First stop band of a dielectric stack of five layers

An infinite stack of period 1 has thicknesses d = 0.05, 0.2, 0.4, 0.25 and 0.1 and permittivities ε = 5, 4, 2, 1 and 6. Let ν be the period over the vacuum wavelength, and λ = (2πν)². At normal incidence −(p u′)′ = λ w u, with p = 1 and w = ε. Bound the edges ν₁ and ν₂ of the first gap.

Bounds are rounded outwards (lower ones down, upper ones up). Percentages come from the printed numbers, and those after “at least” are rounded down.

The edges are the two lowest antiperiodic eigenvalues λⱼ = 1/xⱼ, and by Hadamard's theorem the period's transfer matrix has (2 + tr T)/4 = Π(1 − λxⱼ). A layer with r = d/p, m = wd and φ² = λrm multiplies (u, pu′) by [[cos φ, r sin φ/φ], [−λm sin φ/φ, cos φ]]. The running product T is a power series with exact rational coefficients, shown here cut short and rounded:

through layer | r | m | T₁₁ | T₁₂ | T₂₁ | T₂₂
1 | 0.05 | 0.25 | 1 − 0.00625λ + 6.5104×10⁻⁶λ² | 0.05 − 0.00010417λ | −0.25λ + 0.00052083λ² | 1 − 0.00625λ + 6.5104×10⁻⁶λ²
2 | 0.2 | 0.8 | 1 − 0.13625λ + 0.0030107λ² | 0.25 − 0.0106875λ | −1.05λ + 0.046854λ² | 1 − 0.12625λ + 0.0027232λ²
3 | 0.4 | 0.8 | 1 − 0.71625λ + 0.070219λ² | 0.65 − 0.12252λ | −1.85λ + 0.36652λ² | 1 − 0.48625λ + 0.046407λ²
4 | 0.25 | 0.25 | 1 − 1.21λ + 0.18921λ² | 0.9 − 0.267λ | −2.1λ + 0.606λ² | 1 − 0.68λ + 0.0940875λ²
5 | 0.1 | 0.6 | 1 − 1.45λ + 0.28836λ² | 1 − 0.363λ | −2.7λ + 1.401λ² | 1 − 1.25λ + 0.28024λ²

The full, unrounded product has
(2 + tr T)/4 ≈ 1 − 0.675 λ + 0.142150 λ² − 0.0118457 λ³ + 0.000525651 λ⁴ − 1.44733×10⁻⁵ λ⁵ + …

The xⱼ are the Green's operator's eigenvalues, all positive, and Newton's identities give its traces sₙ = Σ xⱼⁿ:
s₁ = Σr Σm/4 = 1×2.7/4 = 0.675
s₂ ≈ 0.675 s₁ − 0.142150 × 2 ≈ 0.171325
s₃ ≈ 0.675 s₂ − 0.142150 s₁ + 0.0118457 × 3 ≈ 0.0552302
s₄ ≈ 0.675 s₃ − 0.142150 s₂ + 0.0118457 s₁ − 0.000525651 × 4 ≈ 0.0188198
s₅ ≈ 0.675 s₄ − 0.142150 s₃ + 0.0118457 s₂ − 0.000525651 s₁ + 1.44733×10⁻⁵ × 5 ≈ 0.00659941

Since x₁ ≤ s₁, ν₁ ≥ 0.193 (Lyapunov, Krein). The ratio sₙ/sₙ₋₁ bounds x₁ from below, being a weighted mean of the xⱼ. Likewise the roots of (s₃ − xs₂)(s₅ − xs₄) = (s₄ − xs₃)² are Ritz values, and bound x₁ and x₂ from below. From these s₂ to s₅, x² − 0.52449x + 0.059231 ≈ 0, so x₁ ≥ 0.35992 and x₂ ≥ 0.164. Each leaves less of s₅ for the other: x₁⁵ + x₂⁵ ≤ s₅, with x₂ ≤ x₁, gives x₁ ≤ 0.36503 and x₂ ≤ 0.224. The exact traces confirm all four. Without rounding, in terms of ν = 1/(2π√x), and ending at other traces, against a true gap of about 0.09793 (uncertified, from the roots of 2 + tr T):

last trace | ν₁ | ν₂ | share of the gap proved
1 | ≥ 0.193 | ≥ 0.273 | none
2 | [0.247, 0.316] | ≥ 0.294 | none
3 | [0.257, 0.281] | ≥ 0.301 | 20.4%
4 | [0.2615, 0.2709] | [0.311, 0.632] | 40.9%
5 | [0.2634, 0.2653] | [0.336, 0.393] | 72.2%
6 | [0.26398, 0.26417] | [0.355, 0.367] | 92.7%
7 | [0.264042, 0.264059] | [0.3608, 0.3627] | 98.8%
8 | [0.2640478, 0.2640493] | [0.36180, 0.36209] | 99.8%
9 | [0.2640483, 0.2640485] | [0.361953, 0.362000] | 99.97%

Nine traces take 12 ms and forbid 0.2640485 < ν < 0.361953, a band 31% as wide as its central frequency. By their upper bounds, the two edges supply at least 53% and 28% of s₁, and 86% and 13% of s₃. The travel time is Σ√(rm) ≈ 0.112 + 0.400 + 0.566 + 0.250 + 0.245, so Bragg's condition gives ν ≈ 0.318, inside the gap.